Self-gravitating matter in 2D: 9 spin-polarized fermions

In the 2D continuum, with ħ = G = m = 1, 9 spin-polarized fermions have H = Σ pᵢ²/2 − Σ 1/rᵢⱼ, with 36 pairs. Bound the lowest energy E at zero total momentum.

Final and intermediate bounds are rounded outwards (lower ones down, upper ones up). Gaps come from the printed bounds.

1. Pairs. Since Σ pᵢ² = Σ (pᵢ − pⱼ)²/9, H is 2/9 of a sum over pairs of −∇² − 9/(2r), whose lowest even and odd levels are −81/4 and −9/4. Ignoring the Pauli principle, E ≥ −8·(81/4) = −162.
But all pairs are odd in space, and E ≥ −(2/9)(36·(9/4)) = −18.

2. Each particle as a nucleus. Following Lévy-Leblond, H = Σᵢ Σⱼ (pⱼ²/16 − 1/(2rᵢⱼ)) over j ≠ i. For each i the other 8 are independent fermions with levels −1/n², where n = 1/2, 3/2, 5/2, … has 1, 3, 5, … orbitals.
For nine choices of i they fill the shells as 1, 3, 4, and Σ 1/n² = 1/(1/4) + 3/(9/4) + 4/(25/4) = 448/75.
So E ≥ −(9·(448/75)) = −53.76.

3. A determinant. Fill the unit oscillator's orbitals, labelled by right and left circular quanta: (0,0) (1,0) (0,1) (2,0) (1,1) (0,2) (3,0) (2,1) (1,2) for all spins parallel. The pair distribution follows from the form factors ⟨a|e^(ik·r)|b⟩, quoted without e^(−x/2), where x = k²/2. Each mode contributes the Laguerre polynomial Lₙ(y) on the diagonal, and the squared modulus (m!/n!)y^(n−m)[Lₘ^(n−m)(y)]² between m < n quanta, with y = x/2.
The diagonal form factors sum to 9 − 17x/2 + 17x²/8 − 7x³/48, whose square is 81 − 153x + 221x²/2 − 155x³/4 + 1343x⁴/192 − 119x⁵/192 + 49x⁶/2304.
Exchange removes the sum of all squared moduli, 9 + 31x²/4 − 7x³/2 + 287x⁴/192 − 47x⁵/192 + 49x⁶/2304.
Halving the rest, Σ⟨e^(ik·rᵢⱼ)⟩ = (36 − 153x/2 + 411x²/8 − 141x³/8 + 11x⁴/4 − 3x⁵/16)e^(−x). By Fourier transformation, xʲe^(−x) adds to ⟨rˢ⟩ the Gaussian's value times (−s/2)(1 − s/2)…(j − 1 − s/2).
In Σ⟨1/rᵢⱼ⟩ the powers of x count as 1, 1/2, 3/4, 15/8, … times √(π/2), which gives (36 − 153/4 + 1233/32 − 2115/64 + 1155/64 − 2835/512)·√(π/2) ≥ 19.732.
No particle can lose a quantum, so the centre of mass is in its ground state, and the relative motion has the oscillator energy 17 + 8 = 25, half of it kinetic.
The best dilation gives E ≤ −19.732²/50 ≤ −7.787. Jensen's inequality with Σ⟨rᵢⱼ²⟩ = 225 would have given only −36³/(225·50) ≤ −4.147.

Result: −18 ≤ E ≤ −7.787. Relative to the trial state's total binding, 7.787, the gaps are 1980% (pairs), 131% (even and odd pairs) and 590% (Lévy-Leblond). As bosons in one Gaussian, the 9 would reach −(36·√(π/2))²/16 ≤ −127.234, so the Pauli principle costs at least 109.234.

Second case. With ħ = G = m = 1, 9 fermions (8 up, 1 down) have H = Σ pᵢ²/2 − Σ 1/rᵢⱼ, with 36 pairs.

1. Pairs. Since Σ pᵢ² = Σ (pᵢ − pⱼ)²/9, H is 2/9 of a sum over pairs of −∇² − 9/(2r), whose lowest even and odd levels are −81/4 and −9/4. Ignoring the Pauli principle, E ≥ −8·(81/4) = −162.
The swaps of internal states sum to at least the total content (column − row) of the Young diagram with rows 8, 1, which is 28 − 1 = 27. So on average at least 63/2 pairs are odd in space, and E ≥ −(2/9)((9/2)(81/4) + (63/2)(9/4)) = −36.

2. Each particle as a nucleus. Following Lévy-Leblond, H = Σᵢ Σⱼ (pⱼ²/16 − 1/(2rᵢⱼ)) over j ≠ i. For each i the other 8 are independent fermions with levels −1/n², where n = 1/2, 3/2, 5/2, … has 1, 3, 5, … orbitals.
For eight choices of i they fill the shells as 2, 3, 3, and Σ 1/n² = 2/(1/4) + 3/(9/4) + 3/(25/4) = 736/75.
For one choice of i they fill the shells as 1, 3, 4, and Σ 1/n² = 1/(1/4) + 3/(9/4) + 4/(25/4) = 448/75.
So E ≥ −(8·(736/75) + 448/75) = −84.48.

3. A determinant. Fill the unit oscillator's orbitals, labelled by right and left circular quanta: (0,0) (1,0) (0,1) (2,0) (1,1) (0,2) (2,1) (1,2) for spin up; (0,0) for spin down.
The diagonal form factors sum to 9 − 7x + 7x²/4 − x³/8, whose square is 81 − 126x + 161x²/2 − 107x³/4 + 77x⁴/16 − 7x⁵/16 + x⁶/64.
Exchange removes the sum of all squared moduli, 8 + 11x²/2 − 2x³ + 29x⁴/32 − 5x⁵/32 + x⁶/64 (spin up) and 1 (spin down).
Halving the rest, Σ⟨e^(ik·rᵢⱼ)⟩ = (36 − 63x + 75x²/2 − 99x³/8 + 125x⁴/64 − 9x⁵/64)e^(−x).
In Σ⟨1/rᵢⱼ⟩ the powers of x count as 1, 1/2, 3/4, 15/8, … times √(π/2), which gives (36 − 63/2 + 225/8 − 1485/64 + 13125/1024 − 8505/2048)·√(π/2) ≥ 22.667.
No particle can lose a quantum, so the centre of mass is in its ground state, and the relative motion has the oscillator energy 14 + 8 = 22, half of it kinetic.
The best dilation gives E ≤ −22.667²/44 ≤ −11.67. Jensen's inequality with Σ⟨rᵢⱼ²⟩ = 198 would have given only −36³/(198·44) ≤ −5.35.

Result: −36 ≤ E ≤ −11.67. Relative to the trial state's total binding, 11.67, the gaps are 1288% (pairs), 208% (even and odd pairs) and 624% (Lévy-Leblond). As bosons in one Gaussian, the 9 would reach −(36·√(π/2))²/16 ≤ −127.23, so the Pauli principle costs at least 91.23.